Ground state of a quantum graph with two independent loops and 13 Dirichlet ends

The wires are AB, AC, CD, CF, DE, DG, EJ, FH, FI, GJ, HK, IL, KN, LM, MN, AO, BO, BO, DO, EO, GO, HO, IO, JO, KO, LO, MO, NO of length 1. On each, the Hamiltonian is −d²/dx². At an end marked O, ψ = 0. At the vertices A to N, ψ is continuous and its outgoing slopes add up to zero. Bound the lowest level λ₁.

Bounds are rounded outwards (lower ones down, upper ones up), and the tabulated energies are rounded up. Gaps come from the printed bounds.

The total length is 28, and every point has two routes to O that share no wire, so rearrangement onto an interval gives λ₁ ≥ π²/784 ≥ 0.0125.

The torsion function w solves −w″ = 1. Its vertex values, named after the vertices, obey Σ(own − neighbour's)/ℓ = Σℓ/2, summed over a vertex's wires, of lengths ℓ:

6A − 2B − 2C = 3
−2A + 6B = 3
−2A + 6C − 2D − 2F = 3
−C + 4D − E − G = 2
−2D + 6E − 2J = 3
−2C + 6F − 2H − 2I = 3
−2D + 6G − 2J = 3
−2F + 6H − 2K = 3
−2F + 6I − 2L = 3
−2E − 2G + 6J = 3
−2H + 6K − 2N = 3
−2I + 6L − 2M = 3
−2L + 6M − 2N = 3
−2K − 2M + 6N = 3

So (A, B, C, D, E, F, G, H, I, J, K, L, M, N) = (534, 331, 812, 620, 528, 823, 528, 599, 599, 505, 515, 515, 487, 487)/306.

wire | ℓ | w, with x from the first end | maximum | ∫w | ∫w²
AB | 1 | 89/51 − 25x/153 − x²/2 | 1.745 at A | 1.497 | 2.278
AC | 1 | 89/51 + 431x/306 − x²/2 | 2.654 at C | 2.283 | 5.281
CD | 1 | 406/153 − 13x/102 − x²/2 | 2.654 at C | 2.423 | 5.906
CF | 1 | 406/153 + 82x/153 − x²/2 | 2.79721 at x = 82/153 | 2.755 | 7.591
DE | 1 | 310/153 + 61x/306 − x²/2 | 2.046 at x = 61/306 | 1.959 | 3.847
DG | 1 | 310/153 + 61x/306 − x²/2 | 2.046 at x = 61/306 | 1.959 | 3.847
EJ | 1 | 88/51 + 65x/153 − x²/2 | 1.816 at x = 65/153 | 1.771 | 3.139
FH | 1 | 823/306 − 71x/306 − x²/2 | 2.690 at F | 2.407 | 5.839
FI | 1 | 823/306 − 71x/306 − x²/2 | 2.690 at F | 2.407 | 5.839
GJ | 1 | 88/51 + 65x/153 − x²/2 | 1.816 at x = 65/153 | 1.771 | 3.139
HK | 1 | 599/306 + 23x/102 − x²/2 | 1.983 at x = 23/102 | 1.904 | 3.631
IL | 1 | 599/306 + 23x/102 − x²/2 | 1.983 at x = 23/102 | 1.904 | 3.631
KN | 1 | 515/306 + 125x/306 − x²/2 | 1.766 at x = 125/306 | 1.721 | 2.963
LM | 1 | 515/306 + 125x/306 − x²/2 | 1.766 at x = 125/306 | 1.721 | 2.963
MN | 1 | 487/306 + x/2 − x²/2 | 1.717 at x = 1/2 | 1.675 | 2.806
AO | 1 | 89/51 − 127x/102 − x²/2 | 1.745 at A | 0.956 | 1.169
BO | 1 | 331/306 − 89x/153 − x²/2 | 1.082 at B | 0.624 | 0.488
BO | 1 | 331/306 − 89x/153 − x²/2 | 1.082 at B | 0.624 | 0.488
DO | 1 | 310/153 − 467x/306 − x²/2 | 2.026 at D | 1.096 | 1.546
EO | 1 | 88/51 − 125x/102 − x²/2 | 1.725 at E | 0.946 | 1.145
GO | 1 | 88/51 − 125x/102 − x²/2 | 1.725 at G | 0.946 | 1.145
HO | 1 | 599/306 − 223x/153 − x²/2 | 1.958 at H | 1.062 | 1.449
IO | 1 | 599/306 − 223x/153 − x²/2 | 1.958 at I | 1.062 | 1.449
JO | 1 | 505/306 − 176x/153 − x²/2 | 1.650 at J | 0.908 | 1.054
KO | 1 | 515/306 − 181x/153 − x²/2 | 1.683 at K | 0.925 | 1.093
LO | 1 | 515/306 − 181x/153 − x²/2 | 1.683 at L | 0.925 | 1.093
MO | 1 | 487/306 − 167x/153 − x²/2 | 1.592 at M | 0.879 | 0.985
NO | 1 | 487/306 − 167x/153 − x²/2 | 1.592 at N | 0.879 | 0.985

For a positive function, the least value of −w″/w is a lower bound (Barta), so λ₁ ≥ 1/max w ≥ 0.3574. As a trial state, w gives λ₁ ≤ ∫w/∫w² ≈ 41.99/76.79, at most 0.5469.

Grounding one more vertex (ψ = 0 there) gives a lowest level of at most λ₂. The new torsion function peaks at 2.340 for A, 2.669 for B, 13/8 for C, 2.273 for D, 2.611 for E, 1.740 for F, 2.611 for G, 2.272 for H, 2.272 for I, 2.678 for J, 2.578 for K, 2.578 for L, 2.689 for M and 2.689 for N. With C grounded it has A = 3/4, B = 3/4, D = 13/11, E = 15/11, F = 3/2, G = 15/11, H = 3/2, I = 3/2, J = 31/22, K = 3/2, L = 3/2, M = 3/2, N = 3/2 and peaks on FH, on FI, on HK, on IL, on KN, on LM and on MN, so Barta gives λ₂ ≥ 0.615.

The energy of w is 41.99/76.79 ≈ 0.5468, and its variance is 28/76.79 − 0.5468² ≈ 0.06564. Temple's bound is 0.5468 − 0.06564/(0.615 − 0.5468), which leaves nothing. Each further step solves −v″ = w and replaces w by v. The table gives its energy and variance, and Temple's bound both with λ₂ ≥ 0.615 and with λ₂ ≥ 0.756, which an exact count of levels proves.

step | upper | variance | lower, with 0.615 | with 0.756 | smaller gap/upper | time so far
1 | 0.54681 | 0.06564 | no bound | 0.2330 | 57% | 1 ms
2 | 0.52712 | 0.0025 | 0.4986 | 0.5161 | 2.1% | 5 ms
3 | 0.524427 | 0.0004231 | 0.5197 | 0.5225 | 0.37% | 9 ms
4 | 0.523896 | 8.82×10⁻⁵ | 0.52292 | 0.52351 | 0.074% | 10 ms